N-representability conditions along a potential curve: starting from one F–F σ and one π bond and one lone pair of F₂²⁺ at 1.22 Å

We compare three geometries.
A. F₂²⁺, with its nuclei 1.22 Å apart along z.
B. F₂²⁺, with its nuclei 1.40 Å apart along z.
C. F₂²⁺, with its nuclei 2.05 Å apart along z.

We keep 6 electrons in 5 atom-centred combinations of RHF/cc-pVDZ orbitals, and freeze the other 10. They are 1 = sp(F1→F2), 2 = sp(F2→F1), 3 = px(F1), 4 = py(F1), 5 = py(F2). At B, 1 = p(F1→F2) and 2 = p(F2→F1). At C, 1 = p(F1→F2) and 2 = p(F2→F1).

H = Σ h_pq E_pq + ½ Σ (pq|rs)(E_pq E_rs − δ_qr E_ps), where E_pq = a_p†a_q + b_p†b_q, and a and b annihilate up and down electrons. Our bounds are for this finite model, defined by these rounded integrals, with h_pq = h_qp, (pq|rs) = (qp|rs) = (rs|pq) and all others zero. All energies are in millihartree. H leaves out the nuclear repulsion and the frozen electrons' energy, which change with the geometry, so only the gaps can be compared between geometries. Each integral is given at A/B/C.
h11 = −5881/−5493/−4865, h22 = −4995/−4519/−3685, h33 = −5519/−5321/−4934, h44 = −5419/−5211/−4815, h55 = −4468/−4186/−3598, h12 = −601/−335/−38, h45 = −116/−62/−20
(11|11) = 1118/1036/941, (11|22) = 575/470/287, (11|33) = 946/918/881, (11|44) = 915/885/847, (11|55) = 465/399/265, (22|22) = 1118/1036/941, (22|33) = 469/402/267, (22|44) = 465/399/265, (22|55) = 915/885/847, (33|33) = 1035/1030/1024, (33|44) = 899/891/883, (33|55) = 399/353/250, (44|44) = 967/955/943, (44|55) = 401/354/249, (55|55) = 967/955/943
(12|12) = 17/10/2, (13|13) = 70/59/49, (14|14) = 67/56/47, (15|15) = 2/1/0, (23|23) = 2/1/0, (24|24) = 2/1/0, (25|25) = 67/56/47, (34|34) = 50/50/49, (45|45) = 3/1/0
(11|12) = 33/13/−4, (11|45) = 4/1/2, (22|12) = 33/13/−4, (22|45) = 4/1/2, (33|12) = 8/1/−6, (33|45) = −4/−4/2, (44|12) = 9/2/−5, (44|45) = −4/−4/1, (55|12) = 9/2/−5, (55|45) = −4/−4/1
(12|45) = 5/3/0, (13|23) = 1/0/−1, (14|15) = 6/3/1, (14|24) = 2/0/−1, (14|25) = 12/7/1, (15|24) = 2/1/0, (15|25) = 2/0/−1, (24|25) = 6/3/1, (34|35) = −1/−1/0

We want one set of conditions that bounds the energy E of the lowest singlet well at all three geometries. Which are needed where? The variational 2-RDM (two-electron reduced density matrix) lower bound, or bootstrap, is a semidefinite program. Its unknowns are the one- and two-body moments (expectation values), and it minimizes ⟨H⟩ under conditions that the true state meets. The moments that it finds, the minimizer, need not be those of any state. They can be taken real, and averaged over spin rotations and the changes of orbitals' signs that leave H unchanged. We start with the sum rules ⟨N⟩ = 6, ⟨E_pq N⟩ = 6⟨E_pq⟩ and ⟨S²⟩ = 0, and with ⟨O†O⟩ ≥ 0 for every O that removes two electrons (the P condition), adds two (Q) or moves one (G). At each step we try further conditions, going on to larger ones, up to a limit, if none gains much. We shortlist them by their results, and from that list keep the cheapest that lowers the largest gap at least three quarters as much as the best.

For orbital 1, say, α1 = a1†a1, β1 = b1†b1, α1′ = 1 − α1, n1 = E11, m1 = 2 − n1, q1 = n1 − 1, S1 is its spin, and z1 and s1 project on zero and single occupation. Numbers are computed in floating point unless they are called proved. Proved bounds are rounded outwards. Unproved energies and gains can be off by 1 in their last digit, as we round them so that they add up. Working uses the printed numbers, an expectation value given without working uses the unrounded moments, and a 0 may be a small number rounded.

The upper bounds come from trial states. Their main configurations are given as the number of electrons in each orbital, with their weights rounded down.
At A, the lowest singlet eigenvector is at −22730.951, with 11211 50.8%, 02211 15.3%, 20211 15.2%, 11202 4.7%, 11220 4.7%, 02220 3.8%.
At B, the lowest singlet eigenvector is at −21123.829, with 11211 63.5%, 02211 13.0%, 20211 12.9%, 11202 2.5%, 11220 2.4%, 20202 2.4%.
At C, the lowest singlet eigenvector is at −18699.536, with 21111 99.2%, 12111 0.67%, 21120 0.05%, 21102 0.03%.

Step 1. P, Q and G leave gaps of 9.133, 13.406 and 0.404.

We look at A. We show a few of the moments, rounded, in units of 10⁻⁴. We mostly pick ones that differ a lot from the trial state's, or that a test below depends on.
moment | meaning | trial state | minimizer
m3 | holes in px(F1) | 30 | 140
z3 | px(F1) empty | 15 | 44
S2·S4 | spin correlation of sp(F2→F1) and py(F1) | −449 | −559
S2·S5 | spin correlation of sp(F2→F1) and py(F2) | 401 | 505
S3·S5 | spin correlation of px(F1) and py(F2) | 0 | −69
E13² | a pair from px(F1) to sp(F1→F2) | −231 | −475
E51E42 | electrons from sp(F1→F2) to py(F2) and from sp(F2→F1) to py(F1) | 248 | 73
Against the trial state, the minimizer changes the terms of H that move no electrons by −18.48. Among the others, it saves most on moving a pair from px(F1) to sp(F1→F2) (−1.71).

To find the numbered tests, we scan thousands of simple inequalities at the minimizer, and pick a few that it breaks, favouring short ones with a large estimated gain.

(1) The spin of py(F2) can couple to px(F1) only while that holds one electron, and S3·S5 is −¾ in a singlet and ¼ in a triplet. So S3·S5 ≥ −¾ s3.
⟨¾ s3 + S3·S5⟩ = ¾(52) + (−69) = −30, which is impossible. The trial state gives 0.

We look at B.
moment | meaning | trial state | minimizer
m3 | holes in px(F1) | 30 | 359
m3q4 | holes in px(F1) times excess electrons in py(F1) | 19 | 326
q1q2 | excess electrons in p(F1→F2) times excess electrons in p(F2→F1) | −3110 | −3146
S3·S5 | spin correlation of px(F1) and py(F2) | 0 | −228
E54 | an electron from py(F1) to py(F2) | 5542 | 5847
Against the trial state, the minimizer changes the terms of H that move no electrons by −11.55. Among the others, it saves most on moving an electron from py(F1) to py(F2) (−4.50), then a pair from px(F1) to p(F1→F2) (−2.04).

(2) X = α4 + β4 + β5 − β3′ − 1 takes integer values, so X(X − 1) ≥ 0.
⟨½X(X − 1)⟩ = ⟨1 + 2 β3′ − α4 − β4 − β5 − β3′α4 − β3′β4 − β3′β5 + α4β4 + α4β5 + β4β5⟩ = 10000 + 2(179) − 5105 − 5105 − 5014 − 172 − 170 − 169 + 775 + 4404 + 160 = −38, which is impossible. The trial state gives 10.2. Mixing in 38/48.2 ≈ 79% of the trial state would repair it, so alone it can close at most that much of the gap.

(3) X = q1 + q2, the electrons in p(F1→F2) and p(F2→F1) less 2, takes integer values, so X² ≥ X.
⟨X⟩ = ⟨q1 + q2⟩ = 70 + 50 = 120
⟨X²⟩ = ⟨2 − s1 − s2 + 2 q1q2⟩ = 20000 − 6814 − 6849 + 2(−3146) = 45
⟨½X(X − 1)⟩ = ½(45) − ½(120) = −37.5, which is impossible. The trial state gives 16.8. So alone it can close at most 37.5/54.3 ≈ 69% of the gap.

We look at C.
moment | meaning | trial state | minimizer
q3 | excess electrons in px(F1) | 0 | 852
q4 | excess electrons in py(F1) | 4 | 156
S1·S2 | spin correlation of p(F1→F2) and p(F2→F1) | 0 | −620
S2·S3 | spin correlation of p(F2→F1) and px(F1) | −4985 | −3584
E21 | an electron from p(F1→F2) to p(F2→F1) | 824 | 1094
Against the trial state, the minimizer changes the terms of H that move no electrons by +3.85. Among the others, it saves most on moving an electron from p(F1→F2) to p(F2→F1) (−3.43).

(4) X = q3 + q4, the electrons in px(F1) and py(F1) less 2, takes integer values, so X² ≥ X.
⟨X⟩ = ⟨q3 + q4⟩ = 852 + 156 = 1008
⟨X²⟩ = ⟨2 − s3 − s4 + 2 q3q4⟩ = 20000 − 9142 − 9839 + 2(−49) = 921
⟨½X(X − 1)⟩ = ½(921) − ½(1008) = −43.5, which is impossible. The trial state gives 3.4.

Erdahl's T1 condition is ⟨O†O + OO†⟩ ≥ 0 for any sum O of products of three annihilators. The three-body terms cancel. T2 is like T1, but for products of a creator followed by two annihilators. Braces limit O to some orbitals. Three sets in braces give the orbitals for each of O's three factors. Doublet or quartet limits O to that spin. We can ask that a few orbitals have a positive reduced density matrix, with only the electron numbers and spins that the other orbitals can complete. Its higher moments are new unknowns, shared with any other condition on those orbitals.
A condition's cost is its number of Lagrange multipliers: one for an equation or inequality, and r(r + 1)/2 for each spin block with r rows, which makes 1000 for P, Q and G. Its gain is the rise in the bound when we add it and solve again.
To search for good orbitals for a type of condition, we estimate the gains of many choices at one geometry, solve with up to three of the most promising, and list the best at that geometry. Other candidates may just take the orbitals of a numbered test. In all we solve with 19 conditions, and list 11.
condition | cost | gain at A | gain at B | gain at C | largest gap
(1) alone | 1 | 0.322 | 0.151 | 0.000 | 13.255
(3) alone | 1 | 0.108 | 0.146 | 0.088 | 13.260
(2) alone | 1 | 0.359 | 0.493 | 0.000 | 12.913
T1 on {1,2} | 3 | 0.000 | 0.000 | 0.081 | 13.406
density matrix of {3,5} | 15 | 0.322 | 0.151 | 0.000 | 13.255
density matrix of {3,4} | 15 | 0.000 | 0.000 | 0.063 | 13.406
(2) for every choice of orbitals | 30 | 0.359 | 0.493 | 0.000 | 12.913
T1 on {1,2,5} | 37 | 0.148 | 0.584 | 0.092 | 12.822
T1 on {3,4,5} | 37 | 0.156 | 0.034 | 0.109 | 13.372
T2 on {4,5}†{1,2}{1,2} | 39 | 0.948 | 1.367 | 0.153 | 12.039
doublet T1 on {2,5}{2,5}{1,4,5} | 55 | 1.556 | 3.179 | 0.092 | 10.227
We keep doublet T1 on {2,5}{2,5}{1,4,5}, and the gaps become 7.577, 10.227 and 0.312.

Step 2. The largest gap is at B.
moment | meaning | trial state | minimizer
m3 | holes in px(F1) | 30 | 395
q4 | excess electrons in py(F1) | −9 | 227
z3 | px(F1) empty | 15 | 145
E54 | an electron from py(F1) to py(F2) | 5542 | 5892
E13E23 | electrons from px(F1) to p(F1→F2) and from px(F1) to p(F2→F1) | 297 | 1008

(5) This tests the amplitude for moving two electrons from px(F1) to p(F1→F2) and p(F2→F1) with the T1 operators u = a1a2b2 and v = a2a3b3, writing (u,v) for ⟨u†v + vu†⟩.
(u,u) = ⟨α1α2β2 + α1′α2′β2′⟩ = ⟨1 − α1 − α2 − β2 + α1α2 + α1β2 + α2β2⟩ = 10000 − 5026 − 5047 − 5047 + 81 + 3403 + 1641 = 5
(v,v) = ⟨α2α3β3 + α2′α3′β3′⟩ = ⟨α2 − α2α3′ − α2β3′ + α3′β3′⟩ = 5047 − 92 − 101 + 145 = 4999
(u,v) = ⟨−a1†b2†b3a3⟩ = −504
For O = 14u + v, (O,O) = 196(5) + 4999 + 28(−504) = −8133, which is impossible. The trial state gives 3823. So alone it can close at most 8133/11956 ≈ 68% of the gap.

(6) W = 2 S3·S5 − 3 S1·S3 vanishes unless px(F1) has an unpaired electron. If only orbital 5 has one too, W ≥ −3/2, and if only 1 has, W ≥ −¾. If both have, W is −¼ in the quartet and ¼ ± ½√19 in the doublets. So, rounding down, W ≥ −2 s3.
⟨2 s3 + 2 S3·S5 − 3 S1·S3⟩ = 2(105) + 2(−127) − 3(34) = −146, which is impossible. The trial state gives 0.

We solve with 20 conditions, and list 10. From a long list like this one we also drop some at random, but never the best of all at that geometry.
condition | cost | gain at A | gain at B | gain at C | largest gap
(5) alone | 1 | 0.315 | 0.605 | 0.000 | 9.622
(6) alone | 1 | 0.266 | 0.139 | 0.000 | 10.088
T1 on {1,2,3} | 37 | 0.658 | 0.867 | 0.052 | 9.360
T2 on {4,5}†{1,2}{1,2} | 39 | 0.797 | 0.626 | 0.139 | 9.601
(6) for every choice of orbitals | 60 | 0.266 | 0.145 | 0.000 | 10.082
(5) for every choice of orbitals | 60 | 0.316 | 0.607 | 0.007 | 9.620
doublet T1 on {1,2,4,5} | 210 | 1.227 | 1.330 | 0.218 | 8.897
T1 on {1,2,3,4} | 220 | 0.986 | 1.332 | 0.055 | 8.895
density matrices of {1,2,3}, {1,2,4} and {1,2,5} | 273 | 3.192 | 4.335 | 0.180 | 5.892
quartet T2 on {1,2,4,5} | 300 | 3.994 | 4.517 | 0.028 | 5.710
We keep the density matrices of {1,2,3}, {1,2,4} and {1,2,5}, and the gaps become 4.385, 5.892 and 0.132.

Step 3. The largest gap is at B.
moment | meaning | trial state | minimizer
m3 | holes in px(F1) | 30 | 215
S2·S4 | spin correlation of p(F2→F1) and py(F1) | −956 | −779
E54 | an electron from py(F1) to py(F2) | 5542 | 5893
E54² | a pair from py(F1) to py(F2) | 758 | 913
E12E54 | electrons from p(F2→F1) to p(F1→F2) and from py(F1) to py(F2) | 7204 | 7738

(7) This tests the amplitude for moving two electrons from p(F2→F1) and py(F1) to p(F1→F2) and py(F2) with the T1 operators u = a2a4b4, v = a2a5b5 and w = a1a4b5.
(u,u) = ⟨α2α4β4 + α2′α4′β4′⟩ = ⟨1 − α2 − α4 − β4 + α2α4 + α2β4 + α4β4⟩ = 857
(v,v) = ⟨α2α5β5 + α2′α5′β5′⟩ = ⟨1 − α2 − α5 − β5 + α2α5 + α2β5 + α5β5⟩ = 257
(w,w) = ⟨α1α4β5 + α1′α4′β5′⟩ = ⟨1 − α1 − α4 − β5 + α1α4 + α1β5 + α4β5⟩ = 4910
(u,v) = ⟨a5†b5†b4a4⟩ = 456
(u,w) = ⟨a1†b5†b4a2⟩ = 2039
(v,w) = ⟨a2†a5†a4a1⟩ = 766
For O = 3u − 2v − w, (O,O) = 9(857) + 4(257) + 4910 − 12(456) − 6(2039) + 4(766) = −991, which is impossible. The trial state gives 492.

T2′ extends T2 by letting each of its two squares add its own single annihilators, on any of the same orbitals, to O.
We solve with 10 conditions, and list 5.
condition | cost | gain at A | gain at B | gain at C | largest gap
T1 on {1,2}{4,5}{4,5} | 39 | 0.882 | 1.326 | 0.088 | 4.566
T2 on {1,2}†{4,5}{4,5} | 39 | 0.754 | 0.779 | 0.061 | 5.113
T2′ on {1,2} | 81 | 0.000 | 0.000 | 0.000 | 5.892
doublet T1 on {1,2,4,5} | 210 | 1.006 | 1.554 | 0.096 | 4.338
density matrix of {1,2,4,5} | 475 | 4.128 | 5.394 | 0.132 | 0.498
We keep the density matrix of {1,2,4,5}, and the gaps become 0.257, 0.498 and 0.000.

The non-parallelity error, the largest gap less the smallest, has gone from 13.002 to 0.498. For comparison, P, Q and G would leave 3.831, 5.610 and 0.061 with all of T1 at a cost of 875, or 0.555, 1.339 and 0.005 with all of T2′ at a cost of 10455.

For the conditions that we kept, the Lagrange multipliers write H as a constant plus terms with nonnegative expectation values (a sum-of-squares certificate, too long to print). Rounding them and the trial states, checking in exact arithmetic and rounding the result outwards proves −22731.209 ≤ E(A) ≤ −22730.951, −21124.327 ≤ E(B) ≤ −21123.828 and −18699.537 ≤ E(C) ≤ −18699.536.
Evaluating the certificate in the trial state shows where the remaining gap at B is, rounded so as to add up: 0.140 in Q, 0.078 in the density matrices of {1,2,3}, {1,2,4} and {1,2,5} and 0.280 in the density matrix of {1,2,4,5}. The other conditions have under 0.001 each.